Sums of squares for the gap of a 5-state chain with a matrix-product ground state

On an infinite chain with the states |0⟩, |1⟩, |2⟩, |3⟩, |4⟩, Ω has amplitudes ⋯A(s₁)A(s₂)⋯, where
A(0) = [[0,2,0], [0,0,−2], [−2,0,0]]
A(1) = [[0,0,1], [−2,0,0], [0,−2,0]]
A(2) = [[0,0,2], [−1,0,0], [0,1,0]]
A(3) = [[0,2,0], [0,0,2], [1,0,0]]
A(4) = [[2,0,0], [0,1,0], [0,0,−1]]
In H = Σhᵢ, each h = P₁ + 2P₂ + 3P₃ acts on 2 adjacent sites. The P's project on the spans of these vectors:
P₁: |00⟩ + 2|41⟩; 2|24⟩ − |30⟩; |00⟩ + |03⟩ − 2|14⟩ + 2|24⟩ + 2|30⟩ + |33⟩ − |41⟩ + 2|42⟩; |00⟩ + 2|03⟩ + 2|30⟩ + 3|33⟩ − 2|42⟩; |00⟩ − 3|03⟩ + 4|14⟩ − |30⟩ + 2|33⟩ + 2|42⟩
P₂: |01⟩ + |02⟩ + |10⟩ + 2|44⟩; |10⟩ − |20⟩ − 2|23⟩ − |32⟩; |02⟩ + |10⟩ + |20⟩ + |23⟩ − 2|31⟩ + |32⟩; 2|01⟩ + |10⟩ − |20⟩ + |23⟩ − 2|32⟩; 2|13⟩ − |20⟩ + 3|32⟩; |01⟩ − 3|02⟩ + 2|13⟩ + |20⟩
P₃: |04⟩ + |11⟩; |11⟩ + |22⟩ − |40⟩ + |43⟩; 2|12⟩ − |22⟩ − 2|34⟩ + |43⟩; |04⟩ − |11⟩ + 2|12⟩ − 2|21⟩ − |22⟩ + 2|34⟩ − 3|40⟩ − |43⟩; 4|21⟩ − 3|22⟩ + 3|34⟩ + |40⟩ + 3|43⟩
Bound the bulk gap Δ.

All bounds are rounded outwards (lower ones down, upper ones up). The percentage width comes from the printed bounds.

The entries of A(s₁)A(s₂) give the 2-site states that occur in Ω:
(1,1): −4|01⟩ − 2|02⟩ − 2|10⟩ + |13⟩ − 4|20⟩ + 2|23⟩ − 4|31⟩ − 2|32⟩ + 4|44⟩
(1,2): 2|04⟩ − 2|11⟩ + |12⟩ − 4|21⟩ + 2|22⟩ + 2|34⟩ + 4|40⟩ + 4|43⟩
(1,3): −4|00⟩ + 4|03⟩ − |14⟩ − 2|24⟩ − 4|30⟩ + 4|33⟩ + 2|41⟩ + 4|42⟩
(2,1): 4|00⟩ − 2|03⟩ − 4|14⟩ − 2|24⟩ − 4|30⟩ + 2|33⟩ − 2|41⟩ − |42⟩
(2,2): 4|01⟩ − 2|02⟩ − 4|10⟩ − 4|13⟩ − 2|20⟩ − 2|23⟩ − 4|31⟩ + 2|32⟩ + |44⟩
(2,3): 2|04⟩ − 2|11⟩ − 4|12⟩ − |21⟩ − 2|22⟩ − 2|34⟩ − 2|40⟩ + 2|43⟩
(3,1): −4|04⟩ + 4|11⟩ + 2|12⟩ − 2|21⟩ − |22⟩ + 2|34⟩ + 2|40⟩ − |43⟩
(3,2): −4|00⟩ − 4|03⟩ − 2|14⟩ + |24⟩ + 2|30⟩ + 2|33⟩ + 2|41⟩ − |42⟩
(3,3): −2|01⟩ − 4|02⟩ + 4|10⟩ − 4|13⟩ − 2|20⟩ + 2|23⟩ + |31⟩ + 2|32⟩ + |44⟩
They span 9 of 25 dimensions. Products of length 2 span all 3×3 matrices and 3 sites have exactly 9 zero-energy states. So on any longer stretch those differ only by their end indices, and Ω is the infinite chain's only one.

The transfer map E(X) = ΣA(s)XA(s)ᵀ is [[4,8,5], [5,1,8], [5,5,1]] on X₁₁,X₂₂,X₃₃ and [[2,0,−4], [3,−1,6], [−2,0,−2]] on X₁₂,X₂₃,X₃₁ (likewise transposed). From (x + 4)²(x + 1)²(x − 14)(x² − 12)² = 0 its top eigenvalue is λ = 14, with left eigenvector L = diag(1, 1, 1) and right R = diag(43, 35, 30). The next in modulus is −4, so the correlation length is 0.798.

One site has density matrix [[432,0,0,−66,0], [0,342,76,0,0], [0,76,198,0,0], [−66,0,0,303,0], [0,0,0,0,237]]/1512. A single mode Σₓe^(ikx)(Oₓ − ⟨O⟩)Ω is orthogonal to Ω, so Δ is at most its energy f/S, where f and S are the Fourier sums over all x of ⟨O₀†HOₓ⟩ and of the connected Cₓ = ⟨O₀†Oₓ⟩. Cₓ and S come from unrounded values. The 9 best distinct bounds from the |s⟩⟨t|, with k the best multiple of π/2 or π/3 for each O:
O | ⟨O⟩ | C₀, C₁, C₂ | f | k | S | Δ ≤
|0⟩⟨1| | 0 | 19/84, −19/882, 61/18522 | 0.388 + 0.0638 cos k | π | 0.276 | 1.18
|0⟩⟨2| | 0 | 11/84, 181/5292, 71/18522 | 0.23095 + 0.0084648 cos k | 0 | 0.20822 | 1.15
|0⟩⟨3| | −11/252 | 0.198, −0.0216, 0.00205 | 0.3449 − 0.004925 cos k | π | 0.2427 | 1.45
|0⟩⟨4| | 0 | 79/504, −23/2646, 0.0185 | 0.2935 + 0.02210 cos k | π | 0.2190 | 1.24
|1⟩⟨0| | 0 | 2/7, −19/882, 61/18522 | 0.700 − 0.0000577 cos k | π | 0.335 | 2.09
|2⟩⟨3| | 0 | 101/504, −4/441, 0.0135 | 0.5581 + 0.03618 cos k | π | 0.2545 | 2.06
|3⟩⟨0| | −11/252 | 0.284, −0.0216, 0.00205 | 0.599 − 0.00249 cos k | π | 0.328 | 1.84
|3⟩⟨1| | 0 | 19/84, 67/5292, −0.0106 | 0.476 + 0.0481 cos k | π/2 | 0.246 | 1.94
|3⟩⟨2| | 0 | 11/84, −4/441, 0.0135 | 0.269 + 0.0201 cos k | π | 0.185 | 1.35
Optimizing a plane wave of one tensor B that replaces the A's on 1, 2, 3 sites (36, 180, 900 parameters, 5 s) gives Δ ≤ 0.333, 0.272, 0.262 at k = π.

Lower bounds. Let εₘ be the least nonzero level of m consecutive terms with open ends. Terms more than 1 apart commute, so their products are ≥ 0, and ‖h‖ ≤ 3. Squaring the block and adding its translates, as Knabe did, then gives Δ ≥ (mεₘ − 3)/(m − 1), which no length below makes positive. More flexibly, a semidefinite program makes Σᵢⱼhᵢhⱼ/(m − |i − j|) − γΣhᵢ/m + Y⊗1 − 1⊗Y ≥ 0 on the block, where Y acts on the excited states of m − 1 terms, within each class of strings that they connect. Over all translates Y cancels and only distant products are missing, so H² ≥ γH and Δ ≥ γ.
m | largest matrix | εₘ ≥ | unknowns in Y | γ | seconds
2 | 42 | 0.1015 | 51 | fails (≈ −1.1) | 0.05
3 | 209 | 0.1697 | 2301 | 0.117 | 5

What mattered at m = 3. Each version of that inequality is limited by a worst block state (uncertified), whose products at distance 0, 1, … add up to about the best γ, in units of its energy. With Y = 0 it has 36, 53, 11% of its energy on successive terms, whereas Y forces equal shares.
version | % of its energy in the leading parts of h | products by distance | γ
Y = 0 | P₃: 41, P₁: 31, P₂: 28 | 2.106, −2.890, 0.106 | none
no products beyond distance 1 | P₃: 45, P₂: 32, P₁: 23 | 2.219, −2.697 | none
full | P₂: 40, P₃: 38, P₁: 22 | 2.159, −2.226, 0.185 | 0.117
The best trial state puts 17, 45, 38% of its energy in P₁, P₂, P₃.

So 0.117 ≤ Δ ≤ 0.262, a width of 55% of the upper bound. A ring of 6 sites has gap 0.254 (uncertified).